Weighted clusters for a compass–Heisenberg-type model on the Union Jack lattice, K = (−1, −1), J = 0.3

Spins 1/2 with Pauli matrices σ = (X, Y, Z) sit on the infinite Union Jack lattice (the dual of the tiling 4.8²). Its 2D cell has four sites (A1, A2, B1, B2), and A2(−1,0) is A2 shifted by (−1,0) cells. Each cell's twelve bonds form two symmetry classes:
class 1, K₁ = −1: x-bonds A1–A2(−1,0), A1–A2(0,−1); y-bonds A1–A2, A1–A2(−1,−1) (making a connected net)
class 2, K₂ = −1: x-bonds A1–B1, A1–B1(0,−1), A1–B2, A1–B2(−1,0); y-bonds A2–B1, A2–B1(1,0), A2–B2, A2–B2(0,1) (making a connected net)
H = Σ K σᵞᵢσᵞⱼ + J Σ σᵢ·σⱼ counts each bond once, with J = 0.3. Here γ is the bond's own axis. Bound the ground-state energy per site, e.

Bounds are rounded outwards (lower ones down, upper ones up). Unless stated otherwise, gaps and percentages come from the printed numbers.

Let k₁, k₂ be the means of ⟨σᵞσᵞ⟩ over each class and c₁, c₂ those of ⟨σ·σ⟩ over each class. Then e = −k₁ − 2k₂ + 0.3 c₁ + 0.6 c₂. A symmetry that permutes the bonds' axes permutes X, Y and Z with them, by a rotation that includes time reversal if the permutation is odd. One bond is diagonal in Bell states, with levels 0.1, 1.3, −0.7, −0.7. Term by term, e ≥ −3 × 0.7 = −2.1000.

Any state bounds e from above. These repeat a unit along the given cell vectors, perhaps with commuting or disjoint gates on top, so that interval arithmetic can evaluate them on the infinite lattice.
optimized unit | repeated by | e ≤
four unentangled spins | (1,0) (0,1) | −0.9902
four spins with 12 commuting gates exp(−iθSᶻSᶻ), one a bond, in local axes | (1,0) (0,1) | −1.0021
one 16-site cluster | (2,0) (1,−2) | −0.9989
one 16-site cluster joined by three 4-site gates | (2,0) (1,−2) | −1.0029

For Anderson's cluster bound, spread one cell's total couplings, −4 for k₁, −8 for k₂, 1.2 for c₁ and 2.4 for c₂, over the matching terms in a cluster, to make an operator W. Averaged over its symmetry copies, ⟨W⟩ = 4e in the ground state, so e ≥ λ/4 for its lowest eigenvalue λ. The weights can be tuned, and other terms added with weights that cancel over equivalent places, since neither changes that average. These are six of 50 clusters tried with tuned weights, each the best trade-off of bound and simplicity in its size range, except V, picked as a weaker contrast:
I, B1 with its four neighbours: B1, A1, A2, A1(0,1), A2(−1,0)
II, a triangle with four of its eleven neighbours: A1, A2, B1, A1(0,1), A2(−1,0), B2(−1,0), B2(0,1)
III, a class-1 bond with seven of its twelve neighbours: A1, A2(−1,0), A1(−1,1), B1, B2(−1,0), A1(−1,0), A1(0,1), A2, A2(−1,−1)
IV, a class-1 bond with nine of its twelve neighbours: A1, A2(−1,0), A1(−1,1), B1, B2(−1,0), A1(−1,0), A1(0,1), A2, A2(−1,−1), B1(−1,0), B2(−1,1)
V, A1 with its eight neighbours and two further sites: A1, A2(−1,0), A2(0,−1), A2, A2(−1,−1), A1(1,1), A1(−1,−1), B1, B2, B1(0,−1), B2(−1,0)
VI, A1 with its eight neighbours and four further sites: A1, A2(−1,0), A2(0,−1), A2, A2(−1,−1), B1, B2, B1(0,−1), B2(−1,0), A1(1,0), A1(−1,0), A1(0,1), A1(0,−1)

The table has certified lower bounds on e, with the number of free weights in brackets. The gap is from a row's best bound to the best trial state's energy, relative to that energy's magnitude, 1.0029.
cluster | sites | bonds by class | equal weights | tuned weights | added pair terms | added four-site terms | gap | seconds
I | 5 | 4+4 | −1.0372 | none free | none free | none free | 3.4% | <0.1
II | 7 | 4+8 | −1.1655 | −1.0283 (8) | −1.0272 (19) | −1.0268 (52) | 2.4% | 1
III | 9 | 8+8 | −1.0999 | −1.0159 (14) | −1.0127 (43) | not run | 0.98% | 4
IV | 11 | 8+14 | −1.1115 | −1.0137 (20) | −1.0109 (70) | not run | 0.80% | 26
V | 11 | 6+12 | −1.3497 | −1.0465 (8) | −1.0205 (25) | not run | 1.8% | 4
VI | 13 | 12+16 | −1.0622 | −1.0106 (12) | −1.0090 (45) | not run | 0.61% | 30
On VI, tuned weights close 87% of the gap from −1.0622 and added pair terms 2.7%. The 9 sites of III beat the 11 of V by 0.0078.

Number the sites of III from 1 to 9. Each row's terms share its weight evenly.
for | terms | equal weight | mean in a ground state of that W | tuned weight
k₁ | 1–2 | −0.5 | −0.675 | −1.01
k₁ | 1–8, 1–9 | −1 | 0.372 | −1.11
k₁ | 2–3 | −0.5 | 0.744 | −0.06
k₁ | 2–6, 2–7 | −1 | 0.054 | −0.91
k₁ | 6–9, 7–8 | −1 | 0.080 | −0.91
k₂ | 1–4, 1–5 | −2 | 0.760 | −2.24
k₂ | 2–4, 2–5 | −2 | 0.409 | −2.03
k₂ | 4–7, 5–6 | −2 | 0.810 | −1.79
k₂ | 4–8, 5–9 | −2 | 0.529 | −1.94
c₁ | 1–2 | 0.15 | −0.706 | 0.23
c₁ | 1–8, 1–9 | 0.3 | 0.385 | 0.39
c₁ | 2–3 | 0.15 | 0.548 | 0
c₁ | 2–6, 2–7 | 0.3 | −0.636 | 0.36
c₁ | 6–9, 7–8 | 0.3 | −0.062 | 0.22
c₂ | 1–4, 1–5 | 0.6 | 0.920 | 0.72
c₂ | 2–4, 2–5 | 0.6 | −0.139 | 0.67
c₂ | 4–7, 5–6 | 0.6 | 0.786 | 0.5
c₂ | 4–8, 5–9 | 0.6 | 0.557 | 0.51
Equal weights let k₁ be −0.675 on 1–2 but 0.744 on the equivalent 2–3. Tuning gives these two terms the weights −1.0 and −0.060, and both means become 0.126 in a mixture of the tuned W's lowest states. With these rounded weights, interval Cholesky factorization proves W ≥ −4.0641, so e ≥ −1.0161. The table's −1.0159 comes from a separate certificate, with the weights tuned to seven decimals.

That optimum still tells apart operators that the lattice makes equivalent. Added terms equalize the sets (a), (b) and (c) in turn, each the best of up to four tried, using seven of the 29 further free weights.
set | added terms | mean just before its turn | weight
(a) | X₁X₃ | 0.626 | −0.141
(a) | Y₈Y₉ | 0.936 | 0.141
(b) | Y₁Y₂ | 0.090 | −0.042
(b) | X₁X₈, X₁X₉ | 0.093 | −0.075
(b) | Y₂Y₃ | −0.079 | −0.053
(b) | X₂X₆, X₂X₇ | 0.100 | 0.186
(b) | Y₆Y₉, Y₇Y₈ | 0.090 | −0.016
(c) | Z₁Z₇, Z₁Z₆ | 0.118 | −0.026
(c) | Z₂Z₈, Z₂Z₉ | 0.159 | 0.035
(c) | Z₃Z₇, Z₃Z₆ | 0.106 | −0.009
The 18 earlier weights are now −0.985, −1.053, −0.275, −0.903, −0.784, −2.246, −2.057, −1.785, −1.912, 0.263, 0.347, 0.063, 0.349, 0.178, 0.701, 0.587, 0.536, 0.576. With this rounding, W ≥ −4.0538, so e ≥ −1.0135, a gain of 0.0026. With unrounded weights, the three steps bring 46%, 44% and 10% of the gain. The table's −1.0127 comes from a separate certificate, with all 43 free weights tuned to seven decimals.

The best lower bound is the table's entry for VI with added pair terms, whose certificate isn't printed. So −1.0090 ≤ e ≤ −1.0029, which is 0.0127 to 0.0188 below the unentangled state's −0.9902. Diagonalizing 16 sites with periods (2,0) (0,2) gives an uncertified −1.0066.
uncertified mean | optimum of cluster VI | best trial state | difference × coefficient in e
k₁ | 0.0660 | 0.0367 | 0.0293
k₂ | 0.6877 | 0.6965 | −0.0176
c₁ | 0.0062 | −0.0033 | −0.0029
c₂ | 0.7176 | 0.7130 | −0.0028
The last column adds up to 0.0060, which differs from cluster VI's gap of 0.0061 owing to rounding.

Retuning cluster IV, without added terms, at other values of J gives these bounds, beside its uncertified means:
J | e ≥ | k₁ | k₂ | c₁ | c₂
−0.3 | −2.6205 | 0.54 | 0.61 | 0.95 | 0.98
−0.1 | −2.0434 | 0.52 | 0.62 | 0.92 | 0.97
0.1 | −1.4849 | 0.48 | 0.64 | 0.84 | 0.93
0.5 | −1.0921 | −0.50 | 0.51 | −1.29 | 0.07
0.7 | −1.3634 | −0.49 | 0.35 | −1.29 | −0.17
1.1 | −2.1675 | −0.28 | 0.01 | −0.82 | −0.69
Used as a trial state at another J, the original ground state has energy e + (c₁ + 2c₂)(J − 0.3), which can't be below that row's bound. Since e ≤ −1.0029, J = 0.5 gives c₁ + 2c₂ ≥ (−1.0921 + 1.0029)/0.2 ≥ −0.446 and J = 0.1 gives c₁ + 2c₂ ≤ (−1.4849 + 1.0029)/(−0.2) ≤ 2.410.